Sturmian bounds for H₈⁷⁺ as a piece of the triangular lattice

Nuclei 1–8, each of charge 1, are fixed in the xy plane at (0,2), (1,1), (2,0), (2,2), (4,0), (4,2), (5,1) and (6,2), with x in units of 0.6 and y in units of 0.6√3. An electron in ℝ³, at distances r₁, …, r₈ from them, has H = −½Δ − 1/r₁ − … − 1/r₈ in atomic units. We enclose its ground energy E.

Bounds are rounded outwards (lower ones down, upper ones up), and the ratios Mv/v up for E's lower bound and down for its upper one. Gaps and percentages of −E come from the printed bounds.

The point group C₂v makes the sites within {1,8}, {2,7}, {3,5} and {4,6} equivalent. The table gives the distances Rᵢⱼ, the potential of the other charges Zⱼ, and ⟨H⟩ (rounded up) in each nucleus's own 1s orbital. Distances, overlaps and matrices are shown rounded, but used unrounded.
site | to 1 | to 2 | to 3 | to 4 | to 5 | to 6 | to 7 | to 8 | Σ Zⱼ/Rᵢⱼ | 1s energy
1 | 0 | 1.2 | 2.4 | 1.2 | 3.17 | 2.4 | 3.17 | 3.6 | 3.41 | −3.54
2 | 1.2 | 0 | 1.2 | 1.2 | 2.08 | 2.08 | 2.4 | 3.17 | 4.19 | −4.13
3 | 2.4 | 1.2 | 0 | 2.08 | 1.2 | 2.4 | 2.08 | 3.17 | 3.78 | −3.87
4 | 1.2 | 1.2 | 2.08 | 0 | 2.4 | 1.2 | 2.08 | 2.4 | 4.30 | −4.22
Site 4 gives E ≤ −4.22, and merging all 8 units of charge gives E ≥ −32.

In the inner product of −½Δ + k²/2, k/rᵢ = Σₙ Pᵢₙ/n, where Pᵢₙ projects on the n² Sturmians of shell n about site i (hydrogen orbitals, all with exponent k). So H ≥ −k²/2 exactly when K = Σ ZᵢPᵢₙ/n is at most k (Birman–Schwinger). Past shell N, replacing 1/n by 1/(N+1) raises K and gives a lower bound on E, while replacing it by 0 gives an upper bound. As Σₙ Pᵢₙ = 1, either leaves a finite matrix.

For N = 1, K ≤ 4 + ½Σ ZᵢPᵢ₁, and that sum's nonzero eigenvalues are those of Mᵢⱼ = S(Rᵢⱼ)Zⱼ, with the overlap S(R) = (1+kR)e^(−kR). For a positive v, the top one lies between the least and greatest (Mv)ᵢ/vᵢ (Collatz–Wielandt). At k = 4.6, S(1.2) = 0.026, S(2.08) = 0.00074 and the rest are under 0.0005. Here are M, with its columns summed over equivalent sites, and a v:
M | 1,8 | 2,7 | 3,5 | 4,6 | v | Mv/v
1 | 1.000 | 0.026 | <0.001 | 0.026 | 1 | 1.053
2 | 0.026 | 1.000 | 0.027 | 0.027 | 1 | 1.081
3 | <0.001 | 0.027 | 1.026 | 0.001 | 1 | 1.055
4 | 0.026 | 0.027 | 0.001 | 1.026 | 1 | 1.081
So K ≤ 4 + 1.081/2 ≤ 4.6, and E ≥ −10.58.
For the upper bound, K ≥ Σ ZᵢPᵢ₁. At k = 2, S(1.2) = 0.308, S(2.08) = 0.081, S(2.4) = 0.048, S(3.17) = 0.013 and S(3.6) = 0.0061. Here are M, with its columns summed over equivalent sites, and a v:
M | 1,8 | 2,7 | 3,5 | 4,6 | v | Mv/v
1 | 1.006 | 0.321 | 0.061 | 0.356 | 9 | 2.009
2 | 0.321 | 1.048 | 0.389 | 0.389 | 12 | 2.002
3 | 0.061 | 0.389 | 1.308 | 0.128 | 9 | 2.073
4 | 0.356 | 0.389 | 0.128 | 1.308 | 13 | 2.003
So K reaches 2.002 ≥ 2, and E ≤ −2.

More shells, with k tuned, give these bounds in interval arithmetic. Only functions invariant under C₂v are needed, as the ground state is positive.
N | functions | tail 8/(N+1) | lower | upper | gap/(−E) | time
1 | 4 | 4 | −10.3 | −2.0 | 165% | 20 ms
2 | 16 | 8/3 | −6.29 | −3.12 | 63% | 20 ms
3 | 40 | 2 | −5.35 | −4.05 | 26% | 20 ms
4 | 80 | 8/5 | −5.13 | −4.63 | 9.9% | 20 ms
6 | 224 | 8/7 | −5.046 | −4.974 | 1.4% | 60 ms
8 | 480 | 8/9 | −5.036 | −5.014 | 0.44% | 0.2 s
12 | 1456 | 8/13 | −5.0306 | −5.0246 | 0.12% | 2.0 s
13 | 1820 | 4/7 | −5.0302 | −5.0253 | 0.098% | 3.3 s
From N = 8 to 13 the gap falls like N^−3.1. The upper bound passes site 4's −4.22 by N = 4. An uncertified Ritz calculation in 380 Gaussians gives −5.0283.

A cut only misprices the weight beyond it. Here, uncertified, are the N = 13 trial state's weights ⟨Pᵢₙ⟩ in percent, the Gaussians' ⟨1/rᵢ⟩ = −∂E/∂Zᵢ, and the same derivative of the N = 2 lower bound.
site | n=1 | 2 | 3 | 4 | 5 | 6 | n>6 | ⟨1/rᵢ⟩ | at N=2
1 | 3.3 | 12.1 | 23.9 | 25.2 | 17.6 | 10.2 | 7.7 | 0.565 | 1.18
2 | 14.6 | 25.4 | 26.8 | 18.6 | 9.3 | 3.0 | 2.3 | 0.824 | 1.36
3 | 6.6 | 17.6 | 28.4 | 26.7 | 13.8 | 3.8 | 3.1 | 0.669 | 1.11
4 | 20.7 | 30.8 | 27.1 | 14.5 | 4.7 | 0.9 | 1.3 | 0.947 | 1.44
So ⟨−½Δ⟩ ≈ −5.028 + 2×0.565 + 2×0.824 + 2×0.669 + 2×0.947 ≈ 0.98. Cutting only some sites from 8 shells to 2 drops the lower bound from −5.036 to −5.369 for {1,8} (6.6% of −E), −5.311 for {3,5} (5.5%), −5.202 for {2,7} (3.3%) and −5.150 for {4,6} (2.3%).

Multiplying every length by t, at N = 8, with the nuclear repulsion U ≥ 15.67/t:
t | E | gap/(−E) | E + U at least
0.25 | [−13.6188, −13.6096] | 0.068% | 49.0
0.5 | [−8.571, −8.558] | 0.15% | 22.7
0.75 | [−6.320, −6.304] | 0.25% | 14.5
1 | [−5.036, −5.014] | 0.44% | 10.6
1.25 | [−4.203, −4.175] | 0.67% | 8.33
1.5 | [−3.620, −3.582] | 1.1% | 6.82
2 | [−2.859, −2.790] | 2.5% | 4.97
E rises with t (Lieb–Simon), so each row's lower bound holds out to the next, starting from −32 at t = 0. That keeps E + U above hydrogen's −0.5 for all t ≤ 2.